A three-state model of the dipole moment μ_z of HAlCl⁻, bounded by hand

HAlCl⁻ lies in the yz plane, with z pointing from Al to Cl and H on the +y side. It has Al–H = 1.71 Å, Al–Cl = 2.31 Å and ∠HAlCl = 96°. Take the Coulomb Hamiltonian Ĥ of 10 electrons (22 more are frozen) in 8 orbitals: 10a′² 11a′² 3a″² 12a′² 13a′² of Hartree–Fock (RHF) in aug-cc-pVDZ, and the 3 virtual combinations closest to the STO-3G space. A is the dipole moment μ_z, Σqz over all charges q, about the centre of nuclear charge (in D).

Keep only the RHF determinant Φ and the normalized parts 13a′² → 4a″² of ĤΦ and 13a′ → 14a′ of AΦ. In that order, rounding defines a finite model. With rows separated by semicolons, the energy above Φ's, in 0.01 Eh, is
H = [0, 4, 0; 4, 49, −1; 0, −1, 37],
and A = 2.966 + 0.1B, with
B = [0, 0, 33; 0, −35, 0; 33, 0, −37].
Enclose ⟨B⟩ in the lowest eigenvector ψ of H, whose eigenvalue is E₀. Bounds are rounded outwards.

The bounds on s² and 2sΔ, and the second proof's energy U, are rounded up before they are used. Widths and the percentage come from the printed numbers.

Without its first row and column, H has Gershgorin discs that start at 49 − 1 = 48 and 37 − 1 = 36. By interlacing, its second eigenvalue is at least β = 36. The discs of B give −70 ≤ B ≤ 33. A trial vector with mean energy U and variance σ² is within an angle of ψ whose sine s obeys s² ≤ σ²/(σ² + (β − U)²). If B has mean b and variance Δ² in it, splitting ψ along and across it gives b − 2sΔ − s²(b + 70) ≤ ⟨B⟩ ≤ b + 2sΔ + s²(33 − b).

Φ itself has U = b = 0, σ² = 4² = 16 and Δ² = 33² = 1089. So s² ≤ 16/(16 + 36²) ≈ 0.0122, 2sΔ ≤ 7.29, and ⟨B⟩ lies in [−9, 8].

First-order perturbation theory gives (1, −4/49, 0/37), and 20 times that rounds to v = (20, −2, 0). Then v·v = 404, Hv = (−8, −18, 2) and Bv = (0, 70, 660), so U = −124/404 ≈ −0.306931, σ² = 392/404 − U² ≈ 0.87609, b = −140/404 ≈ −0.347 and Δ² = 440500/404 − b² ≈ 1090. So s² ≤ 0.87609/(0.87609 + 36.307²) ≈ 0.000665, 2sΔ ≤ 1.71, and ⟨B⟩ lies in [−2.2, 1.4].

Correcting each entry but the first by its residual over H_ii − U gives (20, −2 + 18.6/49.3, −2/37.3), and 5 times that rounds to v = (100, −8, 0). Then v·v = 10064, Hv = (−32, 8, 8) and Bv = (0, 280, 3300), so U = −3264/10064 ≈ −0.32432432, σ² = 1152/10064 − U² ≈ 0.0092811, b = −2240/10064 ≈ −0.223 and Δ² = 10968400/10064 − b² ≈ 1090. So s² ≤ 0.0092811/(0.0092811 + 36.324²) ≈ 7.04×10⁻⁶, 2sΔ ≤ 0.176, and ⟨B⟩ lies in [−0.40, −0.04].

Correcting each entry but the first by its residual over H_ii − U gives (100, −8 − 5.4/49.3, −8/37.3), and 5 times that rounds to v = (500, −41, −1). Then v·v = 251682, Hv = (−164, −8, 4) and Bv = (−33, 1435, 16537), so U = −81676/251682 ≈ −0.32452063, σ² = 26976/251682 − U² ≈ 0.0018692, b = −91872/251682 ≈ −0.365 and Δ² = 275532683/251682 − b² ≈ 1095. So s² ≤ 0.0018692/(0.0018692 + 36.325²) ≈ 1.42×10⁻⁶, 2sΔ ≤ 0.0789, and ⟨B⟩ lies in [−0.45, −0.28].

A second proof needs no gap. If H + λB − L is positive, its mean in ψ gives λ⟨B⟩ ≥ L − E₀ ≥ L − U, with U = −0.32452 from the last v. Each L is just under the lowest eigenvalue of H + λB, found numerically, at the best of 12 round λ of each sign. For λ = 0.001 and L = −0.32497 that matrix is [0.32497, 4, 0.033; 4, 49.28997, −1; 0.033, −1, 37.28797]. Eliminating from the last row up, exactly but shown rounded, leaves [0.324941, 4.000885; 4.000885, 49.263152], and finally 0.324941 − 4.000885²/49.263152 ≈ 1×10⁻⁵. All pivots are positive, so ⟨B⟩ ≥ (−0.32497 + 0.32452)/0.001 = −0.45.

For λ = −0.001 and L = −0.32422 that matrix is [0.32422, 4, −0.033; 4, 49.35922, −1; −0.033, −1, 37.36122]. Eliminating from the last row up, exactly but shown rounded, leaves [0.324191, 3.999117; 3.999117, 49.332454], and finally 0.324191 − 3.999117²/49.332454 ≈ 4×10⁻⁶. All pivots are positive, so ⟨B⟩ ≤ (−0.32422 + 0.32452)/(−0.001) = −0.3.

The overlap of the first proof's intervals is 1.2 times narrower than the second's interval. Together they put ⟨B⟩ in [−0.4, −0.3], and this model's ⟨A⟩ in [2.926, 2.936] D. Diagonalization (uncertified) gives E₀ = −0.32456, a second eigenvalue of 36.9 against β = 36, and ⟨B⟩ = −0.372, of whose size the width is 27%. With all ¹A′ states of these orbitals, ⟨A⟩ would be 2.96; the bounds cover neither the truncation nor the rounding.